Casimir bounds for V₅ as a square pyramid

All 5 sites are V⁴⁺ (s = 1/2). H = Σ J Sᵢ·Sⱼ over 8 bonds (model values, cm⁻¹):
J = 200 on 1–5, 2–5, 3–5, 4–5
J = 100 on 1–2, 1–4, 2–3, 3–4
Bound E₀, the lowest of its 32 energies, by splitting H into solvable pieces.

Bounds are rounded outwards (lower ones down, upper ones up). Gaps come from the printed bounds.

If H is a sum of pieces, E₀ is at least the sum of their lowest eigenvalues. S(A) sums the spins on the sites A, so S(A)² = Σ s(s+1) + 2Σ Sᵢ·Sⱼ. Two such spins of sizes a and b, coupled to c (written a ⊗ b → c), have S(A)·S(B) = [c(c+1) − a(a+1) − b(b+1)]/2. Images are under the 8 symmetries generated by (2 4) and (1 2)(3 4).

Minimizing each bond, E₀ ≥ −4×100×(1/2)×(1/2 + 1) − 4×200×(1/2)×(1/2 + 1) = −900. That would need S₅·S(1,2,3,4) = −4×0.75 = −3, below its minimum −1.5.

A star is a site with some of its neighbours. A linear program shares the couplings among stars:
  150 S₅·S(1,2,3,4) ≥ −150×(1/2)×(2 + 1) = −225
  50 S₁·S(2,4,5) ≥ −50×(1/2)×(3/2 + 1) = −62.5; likewise S₂·S(1,3,5), S₃·S(2,4,5) and S₄·S(1,3,5)
Pairs in several pieces get their full J: 2×50 = 100 on 1–2; 150 + 50 = 200 on 1–5 (and pairs equivalent by symmetry). So E₀ ≥ −225 − 4×62.5 = −475. No weights do better: ⟨Sᵢ·Sⱼ⟩ = −0.4375 on 1–2, 1–4, 2–3, 3–4; −0.375 on 1–5, 2–5, 3–5, 4–5 obeys all such inequalities at this energy. But it makes S(1,2,5)² = 2.25 + 2×(−0.4375 − 2×0.375) = −0.125, below its minimum 0.75.

Adding triangles:
  50 S(1,2,5)² ≥ 50×(1/2)×(3/2) = 37.5; likewise S(1,4,5)², S(2,3,5)² and S(3,4,5)²
Pairs in several pieces get their full J: 2×100 = 200 on 1–5 (and pairs equivalent by symmetry). Subtract the squares' s(s+1) terms, 600×0.75 = 450. So E₀ ≥ 4×37.5 − 450 = −300.

Any state's mean energy bounds E₀ from above. A collinear state with 2, 4 down frustrates 1–5, 3–5 and gives −2×50 − 4×25 + 2×50 = −100. In a coupled state Sᵢ acts as gᵢS(A) (projection theorem), with g = 1 at first. Joining A to B adds the energy K times the product S(A)·S(B), where K = Σ J gᵢgⱼ over the bonds between them:
  Align S(1,3) to 1: g = 1/2.
  Align S(2,4) to 1: g = 1/2.
  S(1,3) with S(2,4), 1 ⊗ 1 → 1: product (2 − 2 − 2)/2 = −1, K = 4×100×(1/2)×(1/2) = 100, energy −100; g scales by 1/2 and 1/2.
  S(1,2,3,4) with S₅, 1 ⊗ 1/2 → 1/2: product (0.75 − 2 − 0.75)/2 = −1, K = 4×200×(1/4) = 200, energy −200.
So E₀ ≤ −100 − 200 = −300, with S = 1/2.

method | certified E₀ | relative gap to −300.00
8 bonds | ≥ −900.00 | 200%
+ 27 stars | ≥ −475.00 | 58%
+ 4 triangles | ≥ −300.00 | 0
SDP, ⟨O†O⟩ ≥ 0 for O linear in the spins (3 moments, <0.1 s) | ≥ −450.01 | 50%
SDP, O quadratic (7 moments, <0.1 s) | ≥ −300.001 | <0.001%
collinear | ≤ −100.00 | 67%
coupled | ≤ −300.00 | 0

The bounds meet: E₀ = −300 cm⁻¹ exactly, and the coupled state minimizes every piece of the last split at once.